A moment hierarchy for spins 5/2 on a truncated cube

All 24 sites have spin s = 5/2. H = Σ J Sᵢ·Sⱼ over 36 bonds:
J = 1 on the path 1–2–…–24, 1–3, 1–17, 2–11, 4–6, 5–20, 7–9, 8–24, 10–12, 13–15, 14–23, 16–18, 19–21, 22–24
It has 4.7×10¹⁸ states and 48 site symmetries. Enclose its ground-state energy E₀.

Bounds are rounded outwards (lower ones down, upper ones up). Gaps and percentages come from the printed bounds.

Luttinger–Tisza. The matrix J has det(x − J) = x⁵(x + 2)⁵(x + 1)³(x − 1)(x − 2)³(x − 3)(x² − x − 4)³. Its lowest eigenvalue is −2 (5-fold), so J + μ ⪰ 0 for μ = 2. Then H + ½Σ μSᵢ² is a sum of squares, and E₀ ≥ −½Σ μ s(s+1) = −½(24×2×8.75) ≥ −210.00. With s² instead, unentangled states have ⟨H⟩ ≥ −150.00.

Or split H into solvable pieces and their symmetry images, and add up the minima. S(A) sums the spins on the sites A:
  0.5 S(1,2,3)² ≥ 0.5×(1/2)×(3/2) = 0.375 [8 images]
  S₁·S₁₇ ≥ −(5/2)×(5/2 + 1) = −8.75 [12 images]
Subtract the squares' s(s+1) terms, 12×8.75 = 105. So E₀ ≥ 8×0.375 − 12×8.75 − 105 = −207. Luttinger–Tisza's optimum would make 0.5 S(1,2,3)² ≈ 0.00, below its minimum.

Matrix-product states of spin 1 keeping 10, 30, 100 and 300 multiplets (170 s) certify E₀ ≤ −161.26, −169.07, −171.61 and −173.06. From below, minimize ⟨H⟩ over moments that obey ⟨O†O⟩ ≥ 0 for O in a growing span of operators, and two commutator conditions that any ground state meets. Quadratics are Sᵢ·Sⱼ, Sᵢ×Sⱼ and the symmetric traceless tensors SᵢᵃSⱼᵇ (also with i = j). Gaps are relative to the best trial energy, −173.06:
  the identity and the 24 spins, which is Luttinger–Tisza with the best μ (11 moments, <0.1 s): E₀ ≥ −210.00, gap 21%
  + quadratics on the 36 bonds (100 moments, 0.1 s): E₀ ≥ −180.24, gap 4.1%
  + quadratics on 84 pairs within distance 2 (288 moments, 0.5 s): E₀ ≥ −179.11, gap 3.5%
  + quadratics on all 276 pairs (899 moments, 8 s): E₀ ≥ −178.77, gap 3.3%
  + ⟨[H, Sᵢ·Sⱼ×Sₖ]⟩ = 0 (899 moments, 6 s): E₀ ≥ −178.75, gap 3.3%
  + ⟨[O†, [H, O]]⟩ ≥ 0 (899 moments, 19 s): E₀ ≥ −178.21, gap 3.0%
  + Sᵢ(Sⱼ·Sₖ) and Sᵢ·Sⱼ×Sₖ on connected sites (1653 moments, 28 s): E₀ ≥ −176.14, gap 1.8%
So −7.340 ≤ E₀/24 ≤ −7.210. Entanglement gains at least −150 + 173.06 = 23.06, and the enclosure's width, 3.08, is 13% of that.

The quadratics gain 31.23 in reaching −178.77. That bound falls to −180.47 (5% of the gain lost) without Sᵢ·Sⱼ, falls to −204.30 (82% of the gain lost) without Sᵢ×Sⱼ and barely changes without the tensors.

Uncertified mean ⟨Sᵢ·Sⱼ⟩ in the last relaxation (trial state in brackets), for 228 of the 276 pairs:
  distance 1: −3.65 (−3.60) on 24 pairs like 1–2, −7.39 (−7.22) on 12 pairs like 1–17
  distance 2: 2.96 (2.88) on 48 pairs like 1–4
  distance 3: −2.13 (−3.74) on 24 pairs like 1–5, −0.68 (1.04) on 24 pairs like 1–6, −2.85 (−2.73) on 24 pairs like 1–15
  distance 4: 0.63 (−1.09) on 48 pairs like 1–7
  distance 5: −1.21 (2.20) on 12 pairs like 1–8
  distance 6: 1.19 (−2.23) on 12 pairs like 1–24
The pieces' gap of 20% arises as the trial state's unrounded correlations give 0.5 S(1,2,3)² ≈ 2.3 against 0.375 and S₁·S₁₇ ≈ −7.2 against −8.75.

With ⟨H⟩ at most the trial energy, quadratics and commutators certify that in any ground state ⟨Sᵢ·Sⱼ⟩, averaged over the 24 pairs like 1–2, is in [−3.87, −3.31], out of [−8.75, 6.25]. Likewise S(S+1) ≤ 48.3, so the total spin is at most 6.